Three proposed lower bounds for LiHe⁴⁺ at R = 0.37

In atomic units and in the continuum, h = −∇²/2 − 3/r₁ − 2/r₂, with the centres fixed 0.37 apart. E is its lowest level.
Test these claims.
(a) exp(−3r₁ − 2r₂) has the local energy −13/2 − 6·cos θ, with θ the angle at the electron. Where r₁ = r₂ = 0.37, θ = 60°, and the electron is mostly closer, so E ≥ −13/2 − 3.
(b) The first atom has at least −9/2, and by Newton's theorem its cloud feels at most 2/0.37 from the other centre, so E ≥ −9/2 − 2/0.37.
(c) The 1s orbital of the first centre is that atom's exact ground state, so perturbing it to first order gives E ≥ −9/2 − 2·(1 − 2.11·e^(−2.22))/0.37.

Final and intermediate bounds are rounded outwards (lower ones down, upper ones up) unless marked otherwise, with their coefficients and those of P rounded in the safe direction. The gap comes from the printed bounds.

1. A bound that holds. Put ξ = (r₁ + r₂)/0.37, η = (r₂ − r₁)/0.37, x = (1 − η)/2 and ψ = (ξ + c)^σ·e^(βη − pξ)P(x), with σ = 1.85/(2p) − 1. Then hψ/ψ + 2p²/0.37² = (GP/P − f)/(2r₁r₂), where y = 1/(ξ + c),
f = σ[2pc + σ + 1 − 2(p(c² − 1) + cσ)y + (σ − 1)(c² − 1)y²] and GP = x(1 − x)(4(p² − β²)P + 4βP′ − P″) + (1 − 2x)((2β − 0.37)P − P′).
By Barta's inequality, P > 0 and GP ≥ P·max f prove that h is at least −2p²/R², with R the distance between the centres. P comes from the power series, and a polynomial is nonnegative on [0, 1] if its coefficients' running sums are.
At p = 0.805, σ = 1.85/1.61 − 1 ≈ 0.14907, and c = 0.93 gives f ≤ 0.3945 − 0.0089y + 0.0172y² ≤ 0.3946 for 0 < y ≤ 1/1.93.
With β = 0.2, P = 1 − 0.3646x + 0.371x² − 0.0357x³ + 0.042x⁴ has GP − 0.3946P = 0.00015316x + 0.00034574x² + 0.00012898x³ + 0.05777373x⁴ + 0.05205417x⁵ − 0.1021482x⁶, with running sums 0, 0.00015316, 0.0004989, 0.00062788, 0.05840161, 0.11045578, 0.00830758.
So E ≥ −2·0.805²/0.37² ≥ −9.468.

2. A trial state. Take e^(−0.76ξ)Y with Y = 1 + 0.2η + 0.1η². The volume element is (ξ² − η²)dξ dη. So for charges Z₁ and Z₂ and a decay rate w in ξ, ⟨h⟩ = 2⟨w²(ξ² − 1) + (1 − η²)Y′²/Y² − R(Z₁ + Z₂)ξ − R(Z₁ − Z₂)η⟩/(R²⟨ξ² − η²⟩), with separate averages over ξ and η. The weight e^(−1.52ξ) on ξ > 1 gives ⟨ξ⟩ = 63/38 and ⟨ξ²⟩ = 2297/722. Also
Y² = 1 + 0.4η + 0.24η² + 0.04η³ + 0.01η⁴ and (1 − η²)Y′² = 0.04 + 0.08η − 0.08η³ − 0.04η⁴.
The weight Y² has mean 1.082 on |η| < 1, and gives ⟨η⟩ = 212/1623, ⟨η²⟩ = 4019/11361 and ⟨(1 − η²)Y′²/Y²⟩ = 16/541. So
⟨h⟩ ≈ 2(0.76²·2.1814 + 0.029575 − 1.85·1.6579 − 0.37·0.13062)/(0.37²(3.1814 − 0.35375)), and ⟨h⟩ ≤ −9.433.

3. The claims.
(a) comes to −9.5. That's true, as E ≥ −9.468, but the argument fails. Barta's bound needs the least local energy anywhere, however unlikely the place. On the axis beyond either centre θ = 0, which gives −25/2.
(b) comes to −9.905 (rounded up). That's true, as E ≥ −9.468, but the argument fails. Newton's theorem needs a spherical cloud, and the electron can move towards the other centre.
(c) comes to −8.667 (rounded down), and is false: the trial state lies at least 0.766 below it. E is concave in the second charge, so its tangent is an upper bound.

Result: −9.468 ≤ E ≤ −9.433. The gap is 0.37% of the trial state's total binding, 9.433.